Is there a bond in the 3dπg state of Be₂⁷⁺?

An electron in ℝ³ has H = −½Δ − 4/r_A − 4/r_B in atomic units, with A and B fixed R apart. In ξ = (r_A+r_B)/R and η = (r_B−r_A)/R, the level that becomes 3d in the united atom, 3dπg, has axial angular momentum m = 1, no node in ξ and one node in η. With its energy E(R), does W = E + 16/R have a well, or dip under its limit at infinite R?

Bounds are rounded outwards (lower ones down, upper ones up), with R²E rounded down, distances after "good to" up and chords' coefficients to the nearest. The percentage and the limit on t come from the printed numbers, and are rounded down.

At large R, 3dπg becomes the antisymmetric pair of n = 2 parabolic states with n₁ = 0, n₂ = 0, at −2. There W ≈ −2 + 12/R + 3/(2R³) (uncertified), which repels at long range through the charges 4 and 3 of the fragments.

With E = −2p²/R², 2r_Ar_B(H−E) is the sum of X = −∂(ξ²−1)∂ + 1/(ξ²−1) + p²(ξ²−1) − 8Rξ on ξ > 1 and Y = −∂(1−η²)∂ + 1/(1−η²) + p²(1−η²) on |η| < 1. X's lowest eigenvalue α and Y's second β grow with p and cancel at the level, so 3dπg lies above a trial energy exactly when α + β > 0 there. On Laguerre and Legendre series, X and Y are diagonal plus a sum of squares. Dropping the squares beyond a cut gives exact floors under α and β, and zeroing the coefficients beyond it gives ceilings. At R = 28.1, cuts at N Laguerre and L Legendre terms of the right parity give:
N | L | W ≥ | W ≤ | above −2?
2 | 4 | −4.050 | −1.225 | undecided
2 | 5 | −2.828 | −1.424 | undecided
2 | 6 | −1.945 | −1.525 | yes
2 | 7 | −1.637 | −1.561 | yes
2 | 8 | −1.582 | −1.571 | yes
2 | 9 | −1.574 | −1.572 | yes

By the virial theorem the product RE falls as R grows, with slope −⟨−½Δ⟩. So a floor under E at R keeps W ≥ −2 inwards as far as (RE + 16)/(−2). From R = 40:
E(40) ≥ −2.1, so RW ≥ 40×(−2.1) + 16 = −68, good to 34.
E(34) ≥ −2.12, so RW ≥ 34×(−2.12) + 16 = −56.08, good to 28.1.
E(28.1) ≥ −2.15, so RW ≥ 28.1×(−2.15) + 16 = −44.415, good to 22.3.
E(22.3) ≥ −2.18, so RW ≥ 22.3×(−2.18) + 16 = −32.614, good to 16.4.
E(16.4) ≥ −2.25, so RW ≥ 16.4×(−2.25) + 16 = −20.9, good to 10.5.
E(10.5) ≥ −2.39, so RW ≥ 10.5×(−2.39) + 16 = −9.095, good to 4.6.
E(4.6) ≥ −2.86, so RW ≥ 4.6×(−2.86) + 16 = 2.844, which isn't negative.
These 7 steps (20 ms) prove W ≥ −2 for all R ≤ 40. They exclude neither a well above −2 nor one beyond 40. The 12/R alone would allow steps of 12/2 ≈ 6; the first is 6, and the shortest but the last 5.8.

As the lowest level of its symmetry, 3dπg also has a concave R²E, since in lengths scaled by R it is the minimum of expectation values that are linear in R. So its chords are floors, and 4 of them (with coefficients shown rounded) do the same work:
0 to 5: R²E from 0 to −69.76, so W ≥ 2.048/R ≥ 0.4096
5 to 10: R²E from −69.76 to −239.9, so W ≥ 100.38/R² − 18.028/R ≥ −0.7990
10 to 20: R²E from −239.9 to −879.94, so W ≥ 400.14/R² − 48.004/R ≥ −1.4398
20 to 40: R²E from −879.94 to −3359.97, so W ≥ 1600.09/R² − 108.002/R ≥ −1.8225

At R = 28.1, E ≤ −2.1422 lies at least 0.142 under −2, which is at least 24.9% of the repulsion 16/28.1. Multiplying both charges by t and dividing R by t multiplies E by t² and the repulsion by t³, so 3dπg would dip under its limit for t < 0.249.